Density-matrix bounds for the isocyanomethyl radical (H₂CNC) as the C1–N bond stretches, (9e, 8o)

The model geometry is planar C2v, with these bond lengths in Å: C1–N 1.33; C2–N 1.19; C1–H1, C1–H2 1.09. Angles: C1–N–C2 180°, H1–C1–N 119°. From there C1–N is set to r = 1.1, 1.33, 1.6, 1.9, 2.3, 2.7 and 3.3 Å, the pieces moving rigidly. At each point H is the Coulomb Hamiltonian of 9 electrons in the 8 natural orbitals of a ²B₁ CASSCF/def2-SVP solution, with 6 inner orbitals (5 a₁, 1 b₂) kept full. This finite model is defined by its integrals in double precision, and its lower bounds say nothing about the continuum.

Orbitals at 1.33 Å (C2v labels; main atomic weights):
1 (a₁): on C2; C2 2s 57%, C2 2p 30%
2 (a₁): σ(C1–N); N 2p 33%, C1 2p 29%, N 2s 21%
3 (b₂): in-plane π(C2–N); N 2p 67%, C2 2p 31%
4 (b₁): π(C–N); N 2p 65%, C2 2p 24%
5 (b₁): nonbonding π; C1 2p 78%, C2 2p 20%
6 (b₁): π*(C2–N); C2 2p 55%, N 2p 34%
7 (b₂): in-plane π*(C2–N); C2 2p 66%, N 2p 30%
8 (a₁): σ*(C1–N); C1 2p 36%, C1 2s 22%, N 2s 20%

E(r) is H's lowest doublet eigenvalue, in millihartree (mEh) from −131.155 hartree. The correlation energy will mean its depth below Φ, the high-spin determinant of these orbitals with most weight in that state. How do the lower bounds hold up along this path, and what do they prove about its shape?

Energy bounds are rounded outwards (lower ones down, upper ones up). The gaps and percentages that follow come from the printed numbers.

⟨H⟩ is linear in the one- and two-electron density matrices (the moments), so its minimum under conditions that every state obeys is a lower bound, here certified in interval arithmetic. The minimizing moments are called the optimum. With annihilators a, occupations n = a†a and their total N, ⟨B†B⟩ ≥ 0 for any linear combination B of monomials aa (D), a†a† (Q) or a†a (G). For aaa (T1) or a†aa (T2), the three-electron terms cancel in ⟨B†B + BB†⟩ ≥ 0. With S_z = S = 1/2, the sum rules are ⟨X(N↑ − 5)⟩ = ⟨X(N↓ − 4)⟩ = ⟨XS₊⟩ = 0 for X = 1 or a†a.

Full CI gives the trial state Ψ (²B₁), which is numerically exact, so the gaps below are the lower bounds' own slack.
r | natural occupations | weight of Φ | correlation energy | E ≤
1.1 Å | 1.99 1.99 1.95 1.95 1.00 0.05 0.05 0.01 | 0.93 | 96.5 | −12.003
1.33 Å | 1.99 1.98 1.95 1.95 1.00 0.06 0.06 0.02 | 0.92 | 109 | −109.041
1.6 Å | 1.99 1.97 1.95 1.95 1.00 0.06 0.06 0.03 | 0.92 | 117 | −84.809
1.9 Å | 1.98 1.94 1.94 1.93 1.00 0.08 0.06 0.06 | 0.90 | 132 | −25.199
2.3 Å | 1.94 1.93 1.93 1.74 1.00 0.30 0.08 0.08 | 0.75 | 187 | 33.87
2.7 Å | 1.95 1.91 1.91 1.30 1.00 0.74 0.09 0.09 | 0.48 | 284 | 44.22
3.3 Å | 1.95 1.91 1.91 1.11 1.00 0.92 0.09 0.09 | 0.37 | 331 | 43.69
At 2.7 Å and 3.3 Å, Φ is a poor reference. It may lie well above the Hartree–Fock determinant, which would make the relative gaps there look smaller.

Lower bounds, with each gap as a share of the correlation energy:
r | DQ | DQG | DQG+T1 | DQG+T1+T2
1.1 Å | −450 (454%) | −24.46 (13%) | −16.62 (4.8%) | −12.535 (0.55%)
1.33 Å | −715 (556%) | −123.34 (13%) | −114.59 (5.1%) | −109.833 (0.73%)
1.6 Å | −862 (664%) | −100.88 (14%) | −91.35 (5.6%) | −85.766 (0.82%)
1.9 Å | −931 (686%) | −45.18 (15%) | −33.17 (6.0%) | −26.430 (0.93%)
2.3 Å | −1030 (569%) | 2.8 (17%) | 22.05 (6.3%) | 31.42 (1.3%)
2.7 Å | −1091 (400%) | 15.6 (10%) | 33.30 (3.8%) | 41.50 (0.96%)
3.3 Å | −1114 (350%) | 17.7 (7.9%) | 33.88 (3.0%) | 41.27 (0.73%)
mean seconds | 0.8 | 1.3 | 2.8 | 19

Next is the DQG optimum, uncertified. An eigenvalue is the least value of a condition's mean square over B with coefficients of norm 1 (– if above −10⁻⁵). At 3.3 Å another doublet is so close that the optimum may resemble a mixture of states.
r | DQG gap | largest difference from Ψ's occupations | T1 eigenvalue | T2 eigenvalue | gap closed by T1
1.1 Å | 12.457 | 0.013 | −0.0085 | −0.014 | 63%
1.33 Å | 14.299 | 0.015 | −0.010 | −0.015 | 61%
1.6 Å | 16.071 | 0.018 | −0.013 | −0.017 | 59%
1.9 Å | 19.981 | 0.031 | −0.016 | −0.022 | 60%
2.3 Å | 31.07 | 0.065 | −0.029 | −0.039 | 62%
2.7 Å | 28.62 | 0.056 | −0.033 | −0.042 | 62%
3.3 Å | 25.99 | 0.055 | −0.032 | −0.037 | 62%

At 1.33 Å, Ψ has the leading weights |22221000⟩ 0.925, |22111110⟩ 0.014, |22021020⟩ 0.013 (digits are occupations of that point's natural orbitals, in order). The DQG optimum violates T2, for example on orbitals 4 [π(C–N)], 5 [nonbonding π] and 6 [π*(C2–N)]. Take B₁ = a†₅↑a₆↓a₅↓ and B₂ = a†₆↑a₆↓a₄↓ (braces are anticommutators).
rounded mean of | Ψ | DQG
{B₁†, B₁} = (1−n₅↑)n₅↓n₆↓ + n₅↑(1−n₅↓)(1−n₆↓) = n₅↑ − n₅↑n₅↓ − n₅↑n₆↓ + n₅↓n₆↓ | 0.960 | 0.960
{B₂†, B₂} = n₄↓(1−n₆↑)n₆↓ + (1−n₄↓)n₆↑(1−n₆↓) | 0.010 | 0.006
{B₁†, B₂} = −[n₆↓ + (1−n₆↓)]a†₅↓a†₆↑a₅↑a₄↓ = −a†₅↓a†₆↑a₅↑a₄↓ | 0.091 | 0.102
In the last column the cross term's size exceeds the Cauchy–Schwarz limit √(0.960×0.006) = 0.076. For B = B₁ − 7B₂, ⟨B†B + BB†⟩ = 0.960 + 49×0.006 − 14×0.102 = −0.174, against 0.176 in Ψ. Alone, this 2×2 block gives E ≥ −123.23, closing 0.8% of the gap.

That optimum also violates T1, for example on orbitals 1 [on C2], 4 [π(C–N)], 5 [nonbonding π] and 6 [π*(C2–N)]. Take B₁ = a₅↑a₄↓a₁↓ and B₂ = a₆↑a₅↓a₁↓.
rounded mean of | Ψ | DQG
{B₁†, B₁} = n₁↓n₄↓n₅↑ + (1−n₁↓)(1−n₄↓)(1−n₅↑) = 1 − n₁↓ − n₄↓ − n₅↑ + n₁↓n₄↓ + n₁↓n₅↑ + n₄↓n₅↑ | 0.9575 | 0.9616
{B₂†, B₂} = n₁↓n₅↓n₆↑ + (1−n₁↓)(1−n₅↓)(1−n₆↑) | 0.0121 | 0.0071
{B₁†, B₂} = [n₁↓ + (1−n₁↓)]a†₄↓a†₅↑a₆↑a₅↓ = a†₄↓a†₅↑a₆↑a₅↓ | −0.0909 | −0.1023
In the last column the cross term's size exceeds the Cauchy–Schwarz limit √(0.9616×0.0071) = 0.0826. For B = B₁ + 7B₂, ⟨B†B + BB†⟩ = 0.9616 + 49×0.0071 − 14×0.1023 = −0.1227, against 0.2778 in Ψ. Alone, this 2×2 block gives E ≥ −123.30, closing 0.3% of the gap.

At 2.3 Å, where the DQG gap is largest in mEh, Ψ has the leading weights |22221000⟩ 0.754, |22201200⟩ 0.089, |22211100⟩ 0.057. The DQG optimum violates T1, for example on orbitals 5 [C1 2pπ] and 6 [σ*(C1–N)]. For B = a₆↑a₅↓a₅↑, {B†, B} = n₅↑n₅↓n₆↑ + (1−n₅↑)(1−n₅↓)(1−n₆↑) = 1 − n₅↑ − n₅↓ − n₆↑ + n₅↑n₅↓ + n₅↑n₆↑ + n₅↓n₆↑ has the mean 0.001 in Ψ, but −0.016 in that optimum. Alone, this inequality gives E ≥ 3.4, closing 1.9% of the gap.

That optimum also violates T2, for example on orbitals 4 [σ(C1–N)], 5 [C1 2pπ] and 6 [σ*(C1–N)]. For B = a†₅↑a₆↓a₄↓, {B†, B} = n₄↓(1−n₅↑)n₆↓ + (1−n₄↓)n₅↑(1−n₆↓) = n₅↑ − n₄↓n₅↑ + n₄↓n₆↓ − n₅↑n₆↓ has the mean 0.001 in Ψ, but −0.014 in that optimum. Alone, this inequality gives E ≥ 3.2, closing 1.3% of the gap.

At 3.3 Å, Ψ has the leading weights |22221000⟩ 0.366, |22201200⟩ 0.282, |22211100⟩ 0.237. The DQG optimum violates T2, for example on orbitals 5 [C1 2pπ] and 8 [in-plane π*(C2–N)]. For B = a†₈↑a₅↓a₅↑, {B†, B} = n₅↑n₅↓(1−n₈↑) + (1−n₅↑)(1−n₅↓)n₈↑ = n₈↑ + n₅↑n₅↓ − n₅↑n₈↑ − n₅↓n₈↑ has the rounded mean 0.000 in Ψ, but −0.021 in that optimum. Alone, this inequality, the better of two tried, gives E ≥ 18.0, closing 1.2% of the gap.

One point's lower bound and another's upper bound enclose E(3.3 Å) − E(1.33 Å), which the trial energies put at 152.731.
conditions | at least | at most | width over that
DQG | 17.7 − (−109.041) = 126.741 | 43.69 − (−123.34) = 167.03 | 26%
DQG+T1 | 33.88 − (−109.041) = 142.921 | 43.69 − (−114.59) = 158.28 | 10%
DQG+T1+T2 | 41.27 − (−109.041) = 150.311 | 43.69 − (−109.833) = 153.523 | 2.1%
DQG proves that 1.33 Å is the lowest of these points in this orbital space, whereas DQ cannot rule out 1.1 Å, 1.6 Å, 1.9 Å, 2.3 Å, 2.7 Å or 3.3 Å.